A lower bound worked in full for triplet CH₃P, (4e, 4o)

The model geometry, chosen for the triplet, is C3v, with these bond lengths in Å: C–P 1.85; each C–H 1.10. Angle: H1–C–H2 108°. H is the Coulomb Hamiltonian of 4 electrons in the 4 natural orbitals of a ³A″ CASSCF/cc-pVDZ solution, with 10 inner orbitals (8 a′, 2 a″) kept full.

Orbitals (Cs labels; main atomic weights):
1 (a′): σ(C–P); C 2p 43%, P 3p 43%
2 (a′), 3 (a″): P 3p
4 (a′): σ*(C–P); P 3p 45%, C 2p 30%

With E_pq = Σ_σ a†_pσ a_qσ, and leaving out the constant energy of the nuclei and inner orbitals, H = Σ h_pq E_pq + ½ Σ (pq|rs)(E_pq E_rs − δ_qr E_ps). The integrals below, rounded to whole millihartrees (mEh), define this finite model, whose lower bounds say nothing about the continuum. Those not related to them by permutation symmetry are zero.
h₁₁ = −1788, h₂₂ = −1368, h₃₃ = −1368, h₄₄ = −1136, h₁₄ = −12
(11|11) = 560, (22|22) = 414, (33|33) = 414, (44|44) = 558, (11|22) = 343, (11|33) = 343, (11|44) = 539, (22|33) = 368, (22|44) = 355, (33|44) = 355
(12|12) = 13, (13|13) = 13, (14|14) = 139, (23|23) = 23, (24|24) = 19, (34|34) = 19
(11|14) = −81, (12|24) = 14, (13|34) = 14, (14|22) = 53, (14|33) = 53, (14|44) = −89

Enclose its lowest triplet energy E by a trial state and a certificate short enough to check.

Energy bounds are rounded outwards (lower ones down, upper ones up), and floors on eigenvalues and the certificate's constant are rounded down. Gaps come from the printed energies.

The determinant Φ with occupations |2110⟩ and parallel open spins has E₀ = 2h₁₁ + h₂₂ + h₃₃ + (11|11) + 2(11|22) + 2(11|33) + (22|33) − (12|12) − (13|13) − (23|23) = −4061. These orthogonal functions have its spin:
E₄₁²Φ/2, with coupling to Φ (14|14) = 139, lies −2h₁₁ + 2h₄₄ − (11|11) + (44|44) − 2(11|22) − 2(11|33) + 2(22|44) + 2(33|44) + (12|12) + (13|13) − (24|24) − (34|34) = 1338 above it
E₂₁E₄₂Φ, with squared norm 2 and coupling to Φ −h₁₄ − (11|14) + 2(12|24) + (13|34) − (14|22) − (14|33) = 29
E₄₃E₃₁Φ, with squared norm 2 and coupling to Φ h₁₄ + (11|14) + (13|34) + (14|22) + (14|33) = 27
On Φ and these, H − E₀ has the lower triangle [0; 139, 1338; 29, −19, 1202; 27, −37, −130, 1226]. The coefficients 1, −0.1, −0.03, −0.03 give E ≤ −4061 − 16.1648/1.0136 ≤ −4076.94. Full CI, which is numerically exact, gives E ≤ −4076.980, so the correlation energy E₀ − E is 15.980 mEh.

On 4 electrons, H is a sum over pairs of K = (h + h′)/3 + v, where h and h′ act on the pair's two electrons and v is their repulsion. A triplet has on average 2 singlet and 4 triplet pairs. Each costs at least K's lowest eigenvalue for its spin (the D condition). The normalized pair 11 has 2×(−1788)/3 + 560 = −632.0, and 12 has (−1788 − 1368)/3 + 343 ± 13. Here are K's blocks, as rounded lower triangles, each with a floor on its eigenvalues that was proved by exact elimination.
Singlet 11, 14, 22, 33, 44: [−632.0; −120.2, −296.7; 13.0, 19.8, −498.0; 13.0, 19.8, 23.0, −498.0; 139.0, −131.5, 19.0, 19.0, −199.3] ≥ −692.1
Singlet 12, 24: [−696.0; 63.0, −460.7] ≥ −711.9
Singlet 13, 34: [−696.0; 63.0, −460.7] ≥ −711.9
Singlet 23: −521.0
Triplet 12, 24: [−722.0; −35.0, −498.7] ≥ −727.4
Triplet 13, 34: [−722.0; −35.0, −498.7] ≥ −727.4
Triplet 14: at least −574.7
Triplet 23: −567.0
So E ≥ −2×711.9 − 4×727.4 = −4333.4, a gap of 1605% of the correlation energy.

Holes give the Q condition. The full shell has the Fock elements F₁₁ = −1788 + 560 + 2×343 − 13 + 2×343 − 13 + 2×539 − 139 = 1057, F₂₂ = −1368 + 414 + 2×343 − 13 + 2×368 − 23 + 2×355 − 19 = 1123, F₃₃ = −1368 + 414 + 2×343 − 13 + 2×368 − 23 + 2×355 − 19 = 1123, F₄₄ = −1136 + 558 + 2×539 − 139 + 2×355 − 19 + 2×355 − 19 = 1743 and F₁₄ = 2, and the energy tr(h + F) = −614. Its 4 holes have −F for h and the same repulsion, and form 2 singlet and 4 triplet pairs.
Singlet 11, 14, 22, 33, 44: [−144.7; −115.5, −255.3; 13.0, 19.8, −334.7; 13.0, 19.8, 23.0, −334.7; 139.0, −126.8, 19.0, 19.0, −604.0] ≥ −667.4
Singlet 12, 24: [−370.7; 66.3, −581.3] ≥ −600.5
Singlet 13, 34: [−370.7; 66.3, −581.3] ≥ −600.5
Singlet 23: at least −357.7
Triplet 12, 24: [−396.7; −38.3, −619.3] ≥ −625.8
Triplet 13, 34: [−396.7; −38.3, −619.3] ≥ −625.8
Triplet 14: at least −533.4
Triplet 23: at least −403.7
So E ≥ −614 − 2×667.4 − 4×625.8 = −4452.0, a gap of 2347%.

Subtracting squares first does better. Let γ_pq = ⟨E_pq⟩ and Γ_pq,rs = Σ_στ ⟨a†_pσ a†_qτ a_sτ a_rσ⟩ = Γ_qp,sr = Γ_rs,pq in a real state, so that ⟨H⟩ = Σ h_pq γ_pq + ½ Σ (pr|qs) Γ_pq,rs. ‖B‖² is ⟨B†B⟩ summed over any spin components, P†_pq = a†_p↑a†_q↓ + a†_q↑a†_p↓ (one term if p = q), and σ_pq = a†_p σ a_q with Pauli's matrices.
s₁ = ‖P†₁₄ − 0.58P†₁₁ − 0.06P†₄₄‖² = 2.34 − 1.3364γ₁₁ − 1.0036γ₄₄ + 1.28γ₁₄ + 0.1682Γ₁₁,₁₁ + Γ₁₄,₁₄ + Γ₁₄,₄₁ + 0.0018Γ₄₄,₄₄ − 1.16Γ₁₁,₁₄ + 0.0348Γ₁₁,₄₄ − 0.12Γ₁₄,₄₄
s₂ = ‖E₁₁ − E₂₂ − E₃₃ + 0.85E₄₄‖² = γ₁₁ + γ₂₂ + γ₃₃ + 0.7225γ₄₄ + Γ₁₁,₁₁ − 2Γ₁₂,₁₂ − 2Γ₁₃,₁₃ + 1.7Γ₁₄,₁₄ + Γ₂₂,₂₂ + 2Γ₂₃,₂₃ − 1.7Γ₂₄,₂₄ + Γ₃₃,₃₃ − 1.7Γ₃₄,₃₄ + 0.7225Γ₄₄,₄₄
s₃ = ‖σ₁₄ − 0.1σ₄₁ − 0.04σ₂₂ − 0.04σ₃₃‖² = 0.03γ₁₁ + 0.0048γ₂₂ + 0.0048γ₃₃ + 3γ₄₄ − 2.02Γ₁₄,₁₄ − 1.01Γ₁₄,₄₁ − 0.0048Γ₂₂,₂₂ − 0.0032Γ₂₃,₂₃ − 0.0064Γ₂₃,₃₂ − 0.0048Γ₃₃,₃₃ + 0.6Γ₁₁,₄₄ + 0.144Γ₁₂,₂₄ + 0.072Γ₁₂,₄₂ + 0.144Γ₁₃,₃₄ + 0.072Γ₁₃,₄₃
s₄ = ‖P†₁₁ + 0.41P†₂₂ + 0.41P†₃₃ + 0.11P†₄₄‖² = 1.3483 − γ₁₁ − 0.1681γ₂₂ − 0.1681γ₃₃ − 0.0121γ₄₄ + 0.5Γ₁₁,₁₁ + 0.08405Γ₂₂,₂₂ + 0.08405Γ₃₃,₃₃ + 0.00605Γ₄₄,₄₄ + 0.41Γ₁₁,₂₂ + 0.41Γ₁₁,₃₃ + 0.11Γ₁₁,₄₄ + 0.1681Γ₂₂,₃₃ + 0.0451Γ₂₂,₄₄ + 0.0451Γ₃₃,₄₄

In ⟨H⟩ − 191.1s₁ − 16.4s₂ − 188.7s₃ − 19.6s₄, these coefficients change:
constant: −2.34×191.1 − 1.3483×19.6 ≥ −473.61
γ₁₁: −1788 + 1.3364×191.1 − 16.4 − 0.03×188.7 + 19.6 ≈ −1535.07
γ₂₂: −1368 − 16.4 − 0.0048×188.7 + 0.1681×19.6 ≈ −1382.01
γ₃₃: −1368 − 16.4 − 0.0048×188.7 + 0.1681×19.6 ≈ −1382.01
γ₄₄: −1136 + 1.0036×191.1 − 0.7225×16.4 − 3×188.7 + 0.0121×19.6 ≈ −1521.92
γ₁₄: −24 − 1.28×191.1 ≈ −268.61
Γ₁₁,₁₁: 280 − 0.1682×191.1 − 16.4 − 0.5×19.6 ≈ 221.66
Γ₁₂,₁₂: 343 + 2×16.4 = 375.8
Γ₁₃,₁₃: 343 + 2×16.4 = 375.8
Γ₁₄,₁₄: 539 − 191.1 − 1.7×16.4 + 2.02×188.7 ≈ 701.19
Γ₁₄,₄₁: 139 − 191.1 + 1.01×188.7 ≈ 138.49
Γ₂₂,₂₂: 207 − 16.4 + 0.0048×188.7 − 0.08405×19.6 ≈ 189.86
Γ₂₃,₂₃: 368 − 2×16.4 + 0.0032×188.7 ≈ 335.8
Γ₂₃,₃₂: 23 + 0.0064×188.7 ≈ 24.21
Γ₂₄,₂₄: 355 + 1.7×16.4 = 382.88
Γ₃₃,₃₃: 207 − 16.4 + 0.0048×188.7 − 0.08405×19.6 ≈ 189.86
Γ₃₄,₃₄: 355 + 1.7×16.4 = 382.88
Γ₄₄,₄₄: 279 − 0.0018×191.1 − 0.7225×16.4 − 0.00605×19.6 ≈ 266.69
Γ₁₁,₁₄: −162 + 1.16×191.1 ≈ 59.68
Γ₁₁,₂₂: 13 − 0.41×19.6 ≈ 4.96
Γ₁₁,₃₃: 13 − 0.41×19.6 ≈ 4.96
Γ₁₁,₄₄: 139 − 0.0348×191.1 − 0.6×188.7 − 0.11×19.6 ≈ 16.97
Γ₁₂,₂₄: 28 − 0.144×188.7 ≈ 0.83
Γ₁₂,₄₂: 106 − 0.072×188.7 ≈ 92.41
Γ₁₃,₃₄: 28 − 0.144×188.7 ≈ 0.83
Γ₁₃,₄₃: 106 − 0.072×188.7 ≈ 92.41
Γ₁₄,₄₄: −178 + 0.12×191.1 ≈ −155.07
Γ₂₂,₃₃: 23 − 0.1681×19.6 ≈ 19.71
Γ₂₂,₄₄: 19 − 0.0451×19.6 ≈ 18.12
Γ₃₃,₄₄: 19 − 0.0451×19.6 ≈ 18.12
Sharing each, unrounded, among its equal moments gives new integrals, and a new K.
Singlet 11, 14, 22, 33, 44: [−580.07; −21.11, −179.32; 4.96, 19.80, −541.62; 4.96, 19.80, 19.71, −541.62; 16.97, −172.96, 18.12, 18.12, −481.24] ≥ −583.76
Singlet 12, 24: [−583.56; 1.85, −566.10] ≥ −583.76
Singlet 13, 34: [−583.56; 1.85, −566.10] ≥ −583.76
Singlet 23: at least −561.33
Triplet 12, 24: [−609.56; −1.03, −604.10] ≥ −609.75
Triplet 13, 34: [−609.56; −1.03, −604.10] ≥ −609.75
Triplet 14: at least −456.30
Triplet 23: at least −609.75
So E ≥ −473.61 − 2×583.76 − 4×609.75 = −4080.13, a gap of 20%, and with the short trial state −4080.13 ≤ E ≤ −4076.94.

What each square buys, with the weights optimized afresh each time:
square | E ≥ with those up to it | E ≥ with all but it
s₁ | −4219.7 | −4279
s₂ | −4137.0 | −4141.2
s₃ | −4084.2 | −4137.0
s₄ | −4080.1 | −4084.2

A semidefinite program over all squares of aa, a†a† and a†a (DQG) certifies −4077.516 (a gap of 3.4%, in 0.03 s). Adding T1 and T2′, the sums of two squares of cubic operators whose three-electron terms cancel, gives −4076.981 (exact but for rounding).